A ladder of bounds on the lowest ¹Σ⁺, ³Σ⁺ and ³Π levels of Li₂He⁶⁺ (line with spacings R and 3R/2, R = 1 bohr)

Two electrons move in the continuum around fixed nuclei: Li(1), He and Li(2) lie on a line in that order, with spacings R and 3R/2, where R = 1. In atomic units Ĥ = h₁ + h₂ + 1/r₁₂, with h = −∇²/2 − 3/r_Li(1) − 2/r_He − 3/r_Li(2). Energies omit the nuclear repulsion, 6/1 + 6/1.5 + 9/2.5 = 13.6. The point group is C∞v, of whose rotations about the z axis only multiples of 45° are used to sort the states. In each of the sectors ¹Σ⁺ (totally symmetric), ³Σ⁺ and ³Π (transforming like x), the levels are E₀ ≤ E₁ ≤ …, with each multiplet counted once. Enclose E₀.

Bounds are rounded outwards (lower ones and ρ down, upper ones up). Percentage gaps come from the printed numbers.

The simplest bound unites the centres. With the hydrogen-like g_A = −∇²/2 − 8/r_A, h = (3/8)g_Li(1) + (1/4)g_He + (3/8)g_Li(2), so dropping the repulsion and filling each g's shells gives at least −64 for singlets (1s²) and −40 for triplets (1s 2s). The states of h below −2.06 are counted by the eigenvalues above 1 of its Birman–Schwinger kernel. Expanding that in 1518 Sturmians, with a bound on the rest, shows that eigenvalue number 18 is at most 0.959, so there are only 17: 7×σ + 4×π + δ. Gaussian orbitals |i⟩ approximate those, and 5×σ + 3×π + δ more allow for correlation. Bounds on their residuals prove h ≥ Σ eᵢ|i⟩⟨i| − 2.06(1 − P), where P projects on all 30. These are the main ones used below, with their radius about the centre of charge, their mean inverse distance from each kind of centre (which shows where they sit) and their e:

orbital | √⟨r²⟩ | ⟨1/r_Li(1)⟩ | ⟨1/r_He⟩ | ⟨1/r_Li(2)⟩ | e
1σ | 1.12 | 2.57 | 1.40 | 0.48 | −7.990
2σ | 1.34 | 0.55 | 0.76 | 2.77 | −7.115
3σ | 1.01 | 1.40 | 1.94 | 0.90 | −5.822
1π | 1.38 | 0.81 | 0.93 | 0.58 | −4.020
4σ | 1.8 | 0.72 | 0.86 | 0.62 | −3.371
2π | 1.8 | 0.64 | 0.65 | 0.76 | −3.220

¹Σ⁺ has 12·13/2 (σ⊗σ) + 7·8/2 (π⊗π) + 2·3/2 (δ⊗δ) = 109 configurations. ³Σ⁺ has 12·11/2 (σ⊗σ) + 7·6/2 (π⊗π) + 2·1/2 (δ⊗δ) = 88 configurations. ³Π has 12·7 (σ⊗π) + 7·2 (π⊗δ) = 98 configurations. Without repulsion a configuration has its bare energy, the sum of its e. A state with an electron outside P is only known to lie above −7.990 − 2.06 = −10.050, a ceiling on every bound from these orbitals. Bazley's projection restores part of the repulsion: by Cauchy–Schwarz, 1/r₁₂ is at least the operator that is (Q r₁₂ Q)⁻¹ on a set Q of configurations and 0 elsewhere, so that replacement lowers every level.

Alone in Q, a configuration is lifted by 1/⟨r₁₂⟩, which is less than its true ⟨1/r₁₂⟩, while the others stay at their bare energies. The lowest few are:

sector | configuration | bare | ⟨r₁₂⟩ | bare + 1/⟨r₁₂⟩ | ⟨1/r₁₂⟩
¹Σ⁺ | (1σ)² | −7.990 − 7.990 = −15.980 | 0.8511 | −14.81 | 1.63
¹Σ⁺ | 1σ 2σ | −7.990 − 7.115 = −15.105 | 2.078 | −14.62 | 0.628
¹Σ⁺ | (2σ)² | −7.115 − 7.115 = −14.230 | 0.9104 | −13.13 | 1.68
¹Σ⁺ | 1σ 3σ | −7.990 − 5.822 = −13.812 | 1.069 | −12.88 | 1.45
³Σ⁺ | 1σ 2σ | −7.990 − 7.115 = −15.105 | 2.219 | −14.65 | 0.492
³Σ⁺ | 1σ 3σ | −7.990 − 5.822 = −13.812 | 1.361 | −13.08 | 0.860
³Σ⁺ | 2σ 3σ | −7.115 − 5.822 = −12.937 | 1.820 | −12.39 | 0.644
³Σ⁺ | 1σ 4σ | −7.990 − 3.371 = −11.361 | 1.826 | −10.81 | 0.648
³Π | 1σ 1π | −7.990 − 4.020 = −12.010 | 1.567 | −11.37 | 0.756
³Π | 1σ 2π | −7.990 − 3.220 = −11.210 | 2.061 | −10.72 | 0.598
³Π | 2σ 1π | −7.115 − 4.020 = −11.135 | 1.978 | −10.63 | 0.583
³Π | 2σ 2π | −7.115 − 3.220 = −10.335 | 1.896 | −9.81 | 0.671

With Q made of all configurations of the lowest orbitals (23 s in all), each sector's first two levels are bounded as follows:

orbitals | size of Q in ¹Σ⁺ | E₀ ≥ | E₁ ≥ | size of Q in ³Σ⁺ | E₀ ≥ | E₁ ≥ | size of Q in ³Π | E₀ ≥ | E₁ ≥
1 | 1 | −15.105 | −14.806 | 0 | −15.105 | −13.812 | 0 | −12.010 | −11.210
2 | 3 | −14.845 | −14.518 | 1 | −14.655 | −13.812 | 0 | −12.010 | −11.210
3 | 6 | −14.821 | −14.475 | 3 | −14.636 | −13.057 | 0 | −12.010 | −11.210
5 | 7 | −14.817 | −14.474 | 3 | −14.636 | −13.057 | 3 | −11.371 | −11.210
8 | 13 | −14.805 | −14.461 | 7 | −14.634 | −13.041 | 8 | −11.354 | −10.695
11 | 31 | −14.797 | −14.447 | 22 | −14.631 | −13.021 | 14 | −11.353 | −10.693
17 | 39 | −14.795 | −14.445 | 27 | −14.631 | −13.020 | 32 | −11.339 | −10.679
23 | 63 | −14.780 | −14.427 | 47 | −14.628 | −13.008 | 55 | −11.331 | −10.665
30 | 109 | −14.759 | −14.383 | 88 | −14.627 | −12.983 | 98 | −11.315 | −10.654

For a normalized ψ of K symmetrized correlated Gaussians, λ = ⟨Ĥ⟩ is an upper bound and r = (Ĥ − λ)ψ is the residual. If λ < ρ ≤ E₁, then (Ĥ − E₀)(Ĥ − ρ) ≥ 0, which gives Temple's E₀ ≥ λ − ‖r‖²/(ρ − λ). Even with half its kinetic energy, h is certified to stay above −14.4. So with T the electrons' kinetic energy and any s > 0, Ĥ + c ≥ (T + s)/2 for c = 28.8 + s/2. Dividing the product by Ĥ + c discounts the residual's short wavelengths, and gives the weighted bound E₀ ≥ λ − μ(ρ + c)/(ρ − λ) for a certified μ ≥ 2⟨r|(T + s)⁻¹|r⟩. Both norms are rounded up far enough to cover the rounding of λ.

¹Σ⁺ has ρ = −14.383, s = 5 and c = 31.3:

K | λ | ‖r‖² | μ | Temple's bound | weighted bound | seconds
4 | −14.272 | 26.5 | 0.327 | no bound | no bound | 0.2
8 | −14.484 | 31.7 | 0.425 | −328.4 | −85.670 | 0.5
16 | −14.673 | 21.2 | 0.112 | −87.8 | −21.207 | 1.1
32 | −14.718 | 11.4 | 0.0227 | −48.8 | −15.865 | 2.1
64 | −14.727 | 5.54 | 0.00326 | −30.9 | −14.888 | 5.0
128 | −14.7288 | 2.00 | 0.000299 | −20.52 | −14.7435 | 11
256 | −14.72891 | 0.749 | 2.59×10⁻⁵ | −16.90 | −14.73018 | 32

In the last row ρ − λ = 0.34591, so the weighted bound subtracts 2.59×10⁻⁵·16.917/0.34591 ≤ 0.00127.

³Σ⁺ has ρ = −12.983, s = 5 and c = 31.3:

K | λ | ‖r‖² | μ | Temple's bound | weighted bound | seconds
4 | −14.304 | 38.8 | 0.460 | −43.7 | −20.683 | 0.09
8 | −14.526 | 29.4 | 0.164 | −33.6 | −16.473 | 0.2
16 | −14.598 | 16.6 | 0.0436 | −24.9 | −15.093 | 0.5
32 | −14.6175 | 9.15 | 0.00801 | −20.22 | −14.7073 | 1
64 | −14.6205 | 3.38 | 0.000912 | −16.69 | −14.6308 | 2.7
128 | −14.620917 | 1.40 | 7.90×10⁻⁵ | −15.476 | −14.621801 | 8.9
256 | −14.6209436 | 0.493 | 7.25×10⁻⁶ | −14.922 | −14.6210247 | 31

In the last row ρ − λ = 1.6379436, so the weighted bound subtracts 7.25×10⁻⁶·18.317/1.6379436 ≤ 0.0000811.

³Π has ρ = −10.654, s = 10 and c = 33.8 (its Gaussians also reach ³Φ, which Bazley's bound puts above −10.050):

K | λ | ‖r‖² | μ | Temple's bound | weighted bound | seconds
4 | −11.103 | 15.6 | 0.159 | −45.9 | −19.300 | 0.3
8 | −11.229 | 11.5 | 0.0785 | −31.3 | −14.389 | 0.6
16 | −11.282 | 7.61 | 0.0350 | −23.4 | −12.572 | 1.3
32 | −11.301 | 4.72 | 0.00784 | −18.60 | −11.582 | 2.8
64 | −11.3045 | 2.72 | 0.00186 | −15.49 | −11.3707 | 6.5
128 | −11.30525 | 0.996 | 0.000262 | −12.84 | −11.31457 | 19
256 | −11.30535 | 0.528 | 5.60×10⁻⁵ | −12.116 | −11.30734 | 60

In the last row ρ − λ = 0.65135, so the weighted bound subtracts 5.60×10⁻⁵·23.146/0.65135 ≤ 0.00199.

Here are the lower bounds together. In brackets is each one's gap to the best upper bound, relative to the ionization energy (the ion's ground energy, from a separate trial function, less this level's upper bound: −7.988 + 14.728 = 6.740 for ¹Σ⁺, −7.988 + 14.620 = 6.632 for ³Σ⁺, −7.988 + 11.305 = 3.317 for ³Π).

method | ¹Σ⁺ | ³Σ⁺ | ³Π
united centres | −64 (731%) | −40 (383%) | −40 (865%)
bare | −15.980 (19%) | −15.105 (7.3%) | −12.010 (21%)
Bazley, one configuration | −15.105 (5.6%) | −14.655 (0.51%) | −11.372 (2.0%)
Bazley, 30 orbitals | −14.759 (0.45%) | −14.627 (0.091%) | −11.315 (0.29%)
Temple | −16.90 (32%) | −14.922 (4.5%) | −12.116 (24%)
weighted | −14.73018 (0.019%) | −14.6210247 (0.0012%) | −11.30734 (0.060%)
E₀ ∈ | [−14.73018, −14.72891] | [−14.6210247, −14.6209436] | [−11.30734, −11.30535]

³Σ⁺ − ¹Σ⁺ is in [0.1078853, 0.1092364], and the first row whose bound on ³Σ⁺ proves that order is "Bazley, one configuration". ³Π − ¹Σ⁺ is in [3.42157, 3.42483], and the first row whose bound on ³Π proves that order is "bare". Adding 13.6 for the centres puts ¹Σ⁺ above −1.131, at least 7.869 above separated ground-state Li²⁺ + Li²⁺ + He²⁺ (−9/2 − 9/2 = −9). Adding 13.6 for the centres puts ³Σ⁺ above −1.022, at least 7.978 above separated ground-state Li²⁺ + Li²⁺ + He²⁺. The lowest triplet is ³Σ⁺, as the same methods give ³Π ≥ −11.30734 and at least −10.050 in every other sector. The last trial functions have these means, which are not bounds (Σ runs over the electrons, and equivalent centres are averaged):

state | kinetic energy | r₁₂ | 1/r₁₂ | Σ1/r_Li(1) | Σ1/r_He | Σ1/r_Li(2)
¹Σ⁺ | 7.593 | 1.90 | 0.710 | 3.456 | 2.408 | 2.616
³Σ⁺ | 8.506 | 2.29 | 0.469 | 3.166 | 2.057 | 3.328
³Π | 5.645 | 1.81 | 0.648 | 3.250 | 2.211 | 1.143